Is there a gap in a qutrit chain with the moves 01 ↔ 20 and 11 ↔ 22?

Each site of an infinite chain has the states |0⟩, |1⟩, |2⟩, and H = Σhᵢ, where hᵢ acts on 2 consecutive sites as P₁ + P₂ + 2P₃, with orthogonal projectors on
P₁: 2|01⟩ + |20⟩
P₂: 2|11⟩ + |22⟩
P₃: the span of |10⟩, |12⟩, |21⟩
Bound Δ, the infimum of the positive spectrum over all finite defects and domain walls between zero-energy states.

All bounds are rounded outwards (lower ones down, upper ones up). The percentage width comes from the printed bounds, as does the percentage after “at least”, which is rounded down.

The moves conserve the count N(1) + N(2). Up to period 3, the repeating pattern on which no term acts is 0.

Upper bounds. H maps a finite defect in such patterns only to other shapes and positions of it, and any positive level among these is at least Δ. A search of hundreds of defects for low levels gave these examples:
- …000 121 000… and …000 2021 000… form a closed class, which stays in place. On it 5H = [[34,2], [2,21]]. Here the lowest level is (55 − √185)/10 ≤ 4.140.
- …000 21 000… cannot move. On it H = 4.
- …000 1 000… and …000 2 000… form a closed class, which stays in place. On it 5H = [[14,2], [2,1]]. Here the lowest level is (15 − √185)/10 ≤ 0.139853.

On 3 sites, h₁+h₂ splits the strings on which it acts into connected classes:
001 020: [[4,2], [2,1]]/5, eigenvalues 0, 1
010 200 (and 1 more with this spectrum): [[14,2], [2,1]]/5, characteristic polynomial 5x² − 15x + 2, eigenvalues (15 − √185)/10, (15 + √185)/10
011 022 110 201 220: [[8,2,0,2,0], [2,1,0,0,0], [0,0,14,0,2], [2,0,0,5,2], [0,0,2,2,2]]/5, characteristic polynomial 625x⁵ − 3750x⁴ + 7225x³ − 4900x² + 816x − 32, eigenvalues 0.0573, 0.161, 1.02, 1.89, …
021 (and 2 more with this spectrum): 2
101 120: [[14,2], [2,11]]/5, eigenvalues 2, 3
111 122 221: [[8,2,2], [2,11,0], [2,0,11]]/5, characteristic polynomial (5x − 11)(5x² − 19x + 16), eigenvalues (19 − √41)/10, 11/5, (19 + √41)/10
112 211 222: [[14,0,2], [0,14,2], [2,2,2]]/5, characteristic polynomial (5x − 14)(5x² − 16x + 4), eigenvalues (8 − 2√11)/5, 14/5, (8 + 2√11)/5
121 (and 2 more with this spectrum): 4

A short certificate, checked exactly, is M = 0.94{h₁,h₂} + 0.06{h₂,h₃} + {h₁,h₃} + ΣᵢΣ_P aᵢ(P) g(P) Pᵢ ≥ 0, where h = Σg(P) P:
projector | g | a₁, a₂, a₃ | g − Σa
P₁ | 1 | 0.77, 0.1, 0.04 | 0.09
P₂ | 1 | 0.55, 0.33, 0.03 | 0.09
P₃ | 2 | 0.01, 1.84, 0.06 | 0.09
The anticommutators have total weight 1 at each distance up to 2, as in H², and farther terms commute and have products ≥ 0. So the translates of M add up to at most H² − 0.09H, and Δ ≥ 0.09.

Lower bounds. Let εₘ be the least nonzero level of m consecutive terms with open ends. Terms more than 1 apart commute, so their products are ≥ 0, and ‖h‖ ≤ 2. Squaring the block and adding its translates, as Knabe did, then gives Δ ≥ (mεₘ − 2)/(m − 1), which no length below makes positive. More flexibly, a semidefinite program makes Σᵢⱼhᵢhⱼ/(m − |i − j|) − γΣhᵢ/m + Y⊗1 − 1⊗Y ≥ 0 on the block, where Y acts on the excited states of m − 1 terms, within each class of strings that they connect. Over all translates Y cancels and only distant products are missing, so H² ≥ γH and Δ ≥ γ.
m | largest matrix | εₘ ≥ | in the class of | unknowns in Y | γ | seconds
2 | 5 | 0.0573 | 011 | 5 | fails (≈ −0.70) | 0.02
3 | 10 | 0.0593 | 0011 | 43 | 0.139852 | 0.08
4 | 22 | 0.0593 | 00011 | – | not run | 0.03
5 | 47 | 0.0593 | 000011 | – | not run | 0.07
6 | 94 | 0.0593 | 0000011 | – | not run | 0.2
7 | 244 | 0.0593 | 00000011 | – | not run | 0.5

What mattered at m = 3. Each version of that inequality is limited by a worst block state (uncertified), whose products at distance 0, 1, … add up to about the best γ, in units of its energy. With Y = 0 it has 38, 47, 15% of its energy on successive terms (averaged over degenerate states), whereas Y forces equal shares.
version | % of its energy in the leading parts of h | products by distance | γ
Y = 0 | P₁: 63, P₃: 37 | 1.373, −1.835, ≈0 | none
no products beyond distance 1 | P₂: 56, P₃: 44 | 1.436, −1.673 | none
full | P₁: 68, P₃: 32 | 1.316, −1.176, ≈0 | 0.139852

So 0.139852 ≤ Δ ≤ 0.139853, a width of under 0.001% of the upper bound. The level ε₇ ≤ 0.0594, with ≈0, ≈0, ≈0, ≈0, 2, 59, 39% of its energy on successive terms, lies at least 57% below Δ: the ends put it inside the bulk gap.